Casimir bounds for spins 3/2 on a ring of 5 diamonds

All 15 sites have spin s = 3/2. H = Σ J Sᵢ·Sⱼ over 25 bonds:
J = 2 on 1–2, 1–3, 1–14, 1–15, 2–4, 3–4, 4–5, 4–6, 5–7, 6–7, 7–8, 7–9, 8–10, 9–10, 10–11, 10–12, 11–13, 12–13, 13–14, 13–15
J = 1 on 2–3, 5–6, 8–9, 11–12, 14–15
Bound E₀, the lowest of its 1.1×10⁹ energies, by splitting H into solvable pieces.

Bounds, including those in the coupled state's steps, are rounded outwards (lower ones down, upper ones up). Gaps, the slack and its shares come from the printed numbers.

If H is a sum of pieces, E₀ is at least the sum of their lowest eigenvalues. S(A) sums the spins on the sites A, so S(A)² = Σ s(s+1) + 2Σ Sᵢ·Sⱼ. Two such spins of sizes a and b, coupled to c (written a ⊗ b → c), have S(A)·S(B) = [c(c+1) − a(a+1) − b(b+1)]/2. Images are under the 320 symmetries generated by (14 15), (5 6), (11 12), (8 9), (2 3), (2 14)(3 15)(4 13)(5 11)(6 12)(7 10) and (1 4)(5 14)(6 15)(7 13)(8 11)(9 12).

Minimizing each bond, E₀ ≥ −20×2×(3/2)×(3/2 + 1) − 5×(3/2)×(3/2 + 1) = −168.75. That would need S₁·S(2,3,14,15) = −4×3.75 = −15, below its minimum −10.5.

A star is a site with some of its neighbours. A linear program shares the couplings among stars:
  1.5 S₁·S(2,3,14,15) ≥ −1.5×(3/2)×(6 + 1) = −15.75 [5 images]
  0.5 S₂·S(1,3,4) ≥ −0.5×(3/2)×(9/2 + 1) = −4.125 [10 images]
Pairs in several pieces get their full J: 1.5 + 0.5 = 2 on 1–2; 2×0.5 = 1 on 2–3 (and pairs equivalent by symmetry). So E₀ ≥ −5×15.75 − 10×4.125 = −120. No weights do better: ⟨Sᵢ·Sⱼ⟩ = −2.625 on 1–2; −3 on 2–3 (and images) obeys all such inequalities at this energy. But it makes S(1,2,3)² = 11.25 + 2×(−2×2.625 − 3) = −5.25, below its minimum 0.75.

Adding triangles:
  1.5 S₁·S(2,3,14,15) ≥ −1.5×(3/2)×(6 + 1) = −15.75 [5 images]
  0.25 S(1,2,3)² ≥ 0.25×(1/2)×(3/2) = 0.1875 [10 images]
Pairs in several pieces get their full J: 1.5 + 0.5 = 2 on 1–2; 2×0.5 = 1 on 2–3 (and pairs equivalent by symmetry). Subtract the squares' s(s+1) terms, 7.5×3.75 = 28.125. So E₀ ≥ −5×15.75 + 10×0.1875 − 28.125 = −105. Bicliques such as S(1,4)·S(2,3) gain nothing.

S(A)², S(B)² and S(A)·S(B) commute, so mixed pieces are solvable too, bonded or not:
  2 S₁·S(2,3,14,15) + 0.25 S(2,3,14,15)² is least at 3/2 ⊗ 6 → 9/2: 2×(−10.5) + 0.25×42 = −10.5 [5 images]
  −0.5 S₂·S₅ ≥ −0.5×(3/2)×(3/2) = −1.125 [20 images]
Pairs in several pieces get their full J: 2×0.5 = 1 on 2–3; 0.5 − 0.5 = 0 on 2–5 (and pairs equivalent by symmetry). Subtract the squares' s(s+1) terms, 5×3.75 = 18.75. So E₀ ≥ −5×10.5 − 20×1.125 − 18.75 = −93.75.

Any state's mean energy bounds E₀ from above. A collinear state with 2, 3, 5, 6, 8, 9, 11, 12, 14, 15 down frustrates 2–3, 5–6, 8–9, 11–12, 14–15 and gives −20×4.5 + 5×2.25 = −78.75. In a coupled state Sᵢ acts as gᵢS(A) (projection theorem), with g = 1 at first. Joining A to B adds the energy K times the product S(A)·S(B), where K = Σ J gᵢgⱼ over the bonds between them:
  Align S(1,7) to 3: g = 1/2.
  Align S(2,3,5,6) to 6: g = 1/4, inner bonds 2×1×2.25 = 4.5.
  Align S(8,9,11,12) to 6: g = 1/4, inner bonds 2×1×2.25 = 4.5.
  Align S(14,15) to 3: g = 1/2, inner bonds 1×2.25 = 2.25.
  S(8,9,11,12) with S₁₀, 6 ⊗ 3/2 → 9/2: product (24.75 − 42 − 3.75)/2 = −10.5, K = 4×2×(1/4) = 2, energy −21; g scales by (42 − 10.5)/24.75 = 14/11 and −3/11.
  S(8…12) with S(14,15), 9/2 ⊗ 3 → 15/2: product (63.75 − 24.75 − 12)/2 = 13.5, K = 0, energy 0; g scales by (24.75 + 13.5)/63.75 = 3/5 and 2/5.
  S(8…12,14,15) with S₁₃, 15/2 ⊗ 3/2 → 6: product (42 − 63.75 − 3.75)/2 = −12.75, K = 2×2×(21/110) + 2×2×(1/5) = 86/55, energy −2193/110; g scales by (63.75 − 12.75)/42 = 17/14 and −3/14.
  S(2,3,5,6) with S₄, 6 ⊗ 3/2 → 9/2: product (24.75 − 42 − 3.75)/2 = −10.5, K = 4×2×(1/4) = 2, energy −21; g scales by (42 − 10.5)/24.75 = 14/11 and −3/11.
  S(2…6) with S(8…15), 9/2 ⊗ 6 → 21/2: product (120.75 − 24.75 − 42)/2 = 27, K = 0, energy 0; g scales by (24.75 + 27)/120.75 = 3/7 and 4/7.
  S(1,7) with S(2…6,8…15), 3 ⊗ 21/2 → 15/2: product (63.75 − 12 − 120.75)/2 = −34.5, K = 4×2×(3/22)×(1/2) + 2×2×(34/245)×(1/2) + 2×2×(51/385)×(1/2) = 2932/2695, energy < −37.5339.
So E₀ ≤ 2×4.5 + 2.25 − 2×21 − 2193/110 − 37.5339 < −88.220, with S = 15/2.

method | certified E₀ | relative gap to −92.096
25 bonds | ≥ −168.750 | 83%
+ 95 stars | ≥ −120.000 | 30%
+ 10 triangles | ≥ −105.000 | 14%
+ 5 bicliques | ≥ −105.000 | 14%
25 pieces as above | ≥ −93.750 | 1.8%
SDP, ⟨O†O⟩ ≥ 0 for O linear in the spins (8 moments, <0.1 s) | ≥ −131.251 | 43%
SDP, O quadratic (184 moments, 0.3 s) | ≥ −92.284 | 0.20%
collinear | ≤ −78.750 | 14%
coupled | ≤ −88.220 | 4.2%
matrix-product state (80 multiplets kept, S = 15/2, 8 s) | ≤ −92.096 | 0

Uncertified ⟨Sᵢ·Sⱼ⟩, averaged over images, in the matrix-product state (coupled state in brackets): −2.58 (−2.49) on 1–2, 2.25 (2.25) on 2–3. The last split's slack, −92.096 + 93.75 = 1.654, divides among its pieces by how far their means in that state (from unrounded correlations) exceed their minima:
piece | mean | minimum | share with images
−0.5 S₂·S₅ | −1.0617 | −1.125 | 77%
2 S₁·S(2,3,14,15) + 0.25 S(2,3,14,15)² | −10.422 | −10.5 | 24%
Rounding makes the shares total 101%.